Classical spins with Dzyaloshinskii–Moriya terms on the trillium lattice, with J₁, D₁ and J₂

The infinite trillium lattice has sites (2,1,−1), (0,0,0), (−1,2,1), (1,−1,2), repeated with periods (4,0,0), (0,4,0) and (0,0,4), with metric R² = x² + y² + z². Each site has a classical unit vector S in three dimensions, and each pair of class 1 has the energy J₁ S·S′ + D₁ n·(S×S′) and each pair of class 2 has the energy J₂ S·S′. For the separation (x, y, z) from S to S′, n is the shortest integer vector along it.

class | R² | example | pairs per site
1 | 6 | (2,1,−1) to (0,0,0) | 3
2 | 14 | (0,0,0) to (3,2,1) | 6

Bound the ground-state energy per site, E₀, for (J₁, D₁, J₂) = (−1, −5, −2), (2, −3, −3), (6, −1, −1) and (−5, 2, −2).

Decimal bounds are rounded outwards (lower ones down, upper ones up). Gaps come from the printed bounds.

The Luttinger–Tisza method relaxes |S| = 1 on every site to ⟨|S|²⟩ = 1 on average. The energy is then a quadratic form in Fourier modes, so E₀ ≥ min λ(k), where λ is the lowest eigenvalue of Λ = ½ Σ M e^(ik·r), summed over the separations r from one sublattice to another, with M the matrix of a bond S·MS′. Here k·r = ux + vy + wz, and the sublattices are those of (0,0,0), (1,−1,2), (2,1,−1) and (−1,2,1). The entries of Λ are too long to list.

Symmetric points of the zone, with some exact eigenvalues, are:
k₁ = (0°, 0°, 0°): −J₁ − 2D₁ − 2J₂ (×5), 2D₁ − J₁ − 2J₂ (×3), 4D₁ − J₁ − 2J₂, 3J₁ + 6J₂ (×3)
k₂ = (45°, 0°, 0°)
k₃ = (45°, 45°, 0°): J₁ − 2J₂ (×2), 2J₂ − J₁ (×2), and eight more
k₄ = (45°, 45°, 45°): −4D₁ (×4), 2D₁ (×8)

For (−1, −5, −2), the largest singular value of M is √151 in class 1 and 2 in class 2, so term by term E₀ ≥ −3·√151 − 6·2 ≥ −48.87.
In floating point, λ = −15, −20.7420, −16.0935, −10 at the symmetric points. The least found is −22.1838, at k = (28.6°, 0°, 0°). A grid of N steps along each reciprocal period misses at most B(2π/N)²/8, where B sums bounds on Λ's second derivatives in those phases. With B = 441/16, the grids N = 8, 64, 8192 (refined only where needed, in interval arithmetic) have the least λ = −22.0530, −22.1820, −22.1838, and so prove E₀ ≥ −24.2, −22.216, −22.1839, in 50 s.
Noncoplanar spins, optimized in the 12-site cell with periods (4,0,0), (0,4,0), (0,0,12) (directions not listed), have energies per site, coupling by coupling, of (−2.1023, −14.7939, −5.2733) and E ≤ −22.1695. So −22.1839 ≤ E₀ ≤ −22.1695. Relative to the size of the upper bound, the gaps were 120% (terms) and 0.065% (Luttinger–Tisza).

For (2, −3, −3), the largest singular value of M is √58 in class 1 and 3 in class 2, so term by term E₀ ≥ −3·√58 − 6·3 ≥ −40.85.
Here λ = −12, −9.9439, −12.4097, −6 at the symmetric points. The least found is −14.4010, at k = (12°, 12°, 0°). With B = 441/16, the grids N = 8, 64, 8192 have the least λ = −14.3946, −14.3989, −14.4010, and so prove E₀ ≥ −16.6, −14.433, −14.4011, in 30 s. The eigenvector there would need |S|² = (0.74, 0.74, 1.26, 1.26) on the sublattices.
Coplanar spins at azimuth k·r + φ on the site at r (one φ for each sublattice), with k = (0°, 10.1°, 10.1°), φ = (0°, 2.2°, 0°, −2.2°), all at polar angle 90° (as whenever none is given), turning right-handedly about (0,1,1) and averaged over a common phase, have energies (5.62758, −4.33247, −15.49789) and E ≤ −14.2027. So −14.4011 ≤ E₀ ≤ −14.2027. The gaps were 188% (terms) and 1.4% (Luttinger–Tisza).

For (6, −1, −1), the largest singular value of M is √42 in class 1 and 1 in class 2, so term by term E₀ ≥ −3·√42 − 6·1 ≥ −25.45.
Here λ = −8, −9.1843, −8.6023, −2 at the symmetric points. The least found is −10.1085, at k = (22.5°, 22.5°, 22.5°). With B = 243/16, the grids N = 8, 64, 8192 each have the least λ = −10.1085, and so prove E₀ ≥ −11.3, −10.127, −10.1086, in 50 s. The eigenvector there would need |S|² = (0.0019, 1.3327, 1.3327, 1.3327) on the sublattices.
Coplanar spins with k = (−8.2°, 36.1°, 8.2°), φ = (0°, −88.4°, 91.6°, −176.9°), turning right-handedly about (1,−1,−1) and averaged over a common phase, have energies (−8.5186, −0.6950, −0.2401) and E ≤ −9.4537. So −10.1086 ≤ E₀ ≤ −9.4537. The gaps were 169% (terms) and 6.9% (Luttinger–Tisza).

For (−5, 2, −2), the largest singular value of M is 7 in class 1 and 2 in class 2, so term by term E₀ ≥ −3·7 − 6·2 = −33.
Here λ = −27, −13.8995, −6.4031, −8 at the symmetric points. The least found is −27.8317, at k = (4.6°, 4.6°, 4.6°). With B = 45/2, the grids N = 8, 64, 256 have the least λ = −27.6851, −27.8315, −27.83173, and so prove E₀ ≥ −29.5, −27.859, −27.8335, in 10 s.
Parallel spins along (1,0,0) have energies (−15, 0, −12) and E = −27. Coplanar spins with k = (0°, 0°, −7.9°), φ = (0°, 0°, 0°, 0°), turning right-handedly about (0,0,1) and averaged over a common phase, have energies (−14.71618, −1.63890, −11.47356) and E ≤ −27.8286. So −27.8335 ≤ E₀ ≤ −27.8286. The gaps were 19% (terms) and 0.018% (Luttinger–Tisza).